Bounds on the size of Fe²⁴⁺ in its 1¹S state

Fe²⁴⁺ has H = −½∇₁² − ½∇₂² − 26/r₁ − 26/r₂ + 1/r₁₂, in atomic units, in the continuum, with a fixed nucleus. ψ is its lowest ¹S state, 1¹S. Enclose ⟨r₁ + r₂⟩ and ⟨r₁² + r₂²⟩, using Hylleraas trial functions φ: exponentials times polynomials in r₁, r₂ and r₁₂, integrated in interval arithmetic. Bounds are rounded outwards. Widths are taken from the printed bounds; other table entries, intermediate steps and diagnostics use unrounded values.

Temple's L is rounded down. The table's values of τ are rounded up.

Dropping the repulsion lowers every level, so the second ¹S level of Fe²⁴⁺ is above the bare 1s2s energy, β = −338(1 + 1/4) = −845/2 = −422.5. The 252-term function has the energy U = −659.907333202 and variance 0.002142, so Temple gives L = U − 0.002142/237.4 ≈ −659.90734223.

φ = exp(−ζ(r₁ + r₂)), with ζ = 411/16, has E = −ζ² ≈ −659.847656, so by Eckart its angle to the 1¹S state has tan θ ≤ τ = √((E − L)/(β − E)) = √(0.059686/237.35) ≈ 0.01586. Expanding ⟨ψ|A|φ⟩ about either state shows that their means differ by at most τ(Δ + Δ_ψ), with Δ and Δ_ψ the standard deviations of A in φ and ψ. For A ≥ 0, Cauchy–Schwarz also gives Weinhold's ⟨A⟩ ≥ (a − τΔ)²/(a(1 + τ²)). The gap limits Δ_ψ: Aψ holds the excitation energy ½⟨|∇A|²⟩, so Δ_ψ² ≤ ⟨|∇A|²⟩/(2(β − U)).

For A = r₁ + r₂, φ has the mean a = 3/ζ ≈ 0.1168 and mean square 21/(2ζ²) ≈ 0.01591, so Δ = 0.04768. Here |∇A|² = 2, so Δ_ψ² ≤ 1/237.4, and ⟨A⟩ ≤ 0.1168 + 0.01586×(0.04768 + 0.0649) ≈ 0.1186. From below, ⟨A⟩ ≥ (0.1168 − 0.01586×0.04768)²/(0.1168×1.0003) ≈ 0.1152.

For A = r₁² + r₂², φ has the mean a = 6/ζ² ≈ 0.009093 and mean square 63/ζ⁴ ≈ 0.0001447, so Δ = 0.007875. Here |∇A|² = 4A, so Δ_ψ² ≤ 0.008424X for the unknown X = ⟨A⟩. Then X ≤ 0.009218 + 0.001455√X, and X ≤ 0.009359. From below, ⟨A⟩ ≥ (0.009093 − 0.01586×0.007875)²/(0.009093×1.0003) ≈ 0.008842.

Each row takes the same L, and all terms up to a total degree, with the exponents (26, 26) from degree 1 and (31, 31) from degree 6. The coefficients minimize E, but at degree 1 they are then rounded to two digits:
degree | terms | seconds | E − L | τ | ⟨r₁ + r₂⟩ in φ | in ψ | ⟨r₁² + r₂²⟩ in φ | in ψ
0 | 1 | 0.52 (mostly shared set-up) | 0.0597 | 0.0159 | 0.1168 | [0.1152, 0.1186] | 0.009093 | [0.00884, 0.00936]
1 | 3 | 0.068 | 0.0114 | 0.00694 | 0.1169 | [0.1162, 0.1177] | 0.009116 | [0.00900, 0.00924]
2 | 7 | 0.080 | 0.000939 | 0.00199 | 0.1171 | [0.11688, 0.11731] | 0.009157 | [0.009125, 0.009191]
3 | 13 | 0.12 | 0.000210 | 0.000942 | 0.1171 | [0.11698, 0.11719] | 0.009155 | [0.009139, 0.009171]
4 | 22 | 0.21 | 6.30×10⁻⁵ | 0.000516 | 0.11708 | [0.11702, 0.11714] | 0.0091547 | [0.009146, 0.009164]
6 | 50 | 1.1 | 1.06×10⁻⁵ | 0.000212 | 0.11708 | [0.117055, 0.117100] | 0.0091547 | [0.0091513, 0.0091583]
8 | 95 | 2.4 | 9.30×10⁻⁶ | 0.000198 | 0.11708 | [0.117056, 0.117099] | 0.0091547 | [0.0091515, 0.0091581]
12 | 252 | 15 | 9.02×10⁻⁶ | 0.000195 | 0.11708 | [0.117057, 0.117098] | 0.0091547 | [0.0091516, 0.0091580]

The last intervals are 0.035% and 0.070% of their middles wide. From degree 6 on, most of E − L is Temple's own gap U − L, so that only a better L would help much. The largest function's spreads are 0.0478 and 0.00794, against the bounds on Δ_ψ of 0.0650 and 0.00879. What follows uses the last row. Without the repulsion, ⟨r₁² + r₂²⟩ would be 3/338, so the repulsion multiplies it by [1.03108, 1.03181]. The standard deviation of r₁ lies in [0.033879, 0.033962].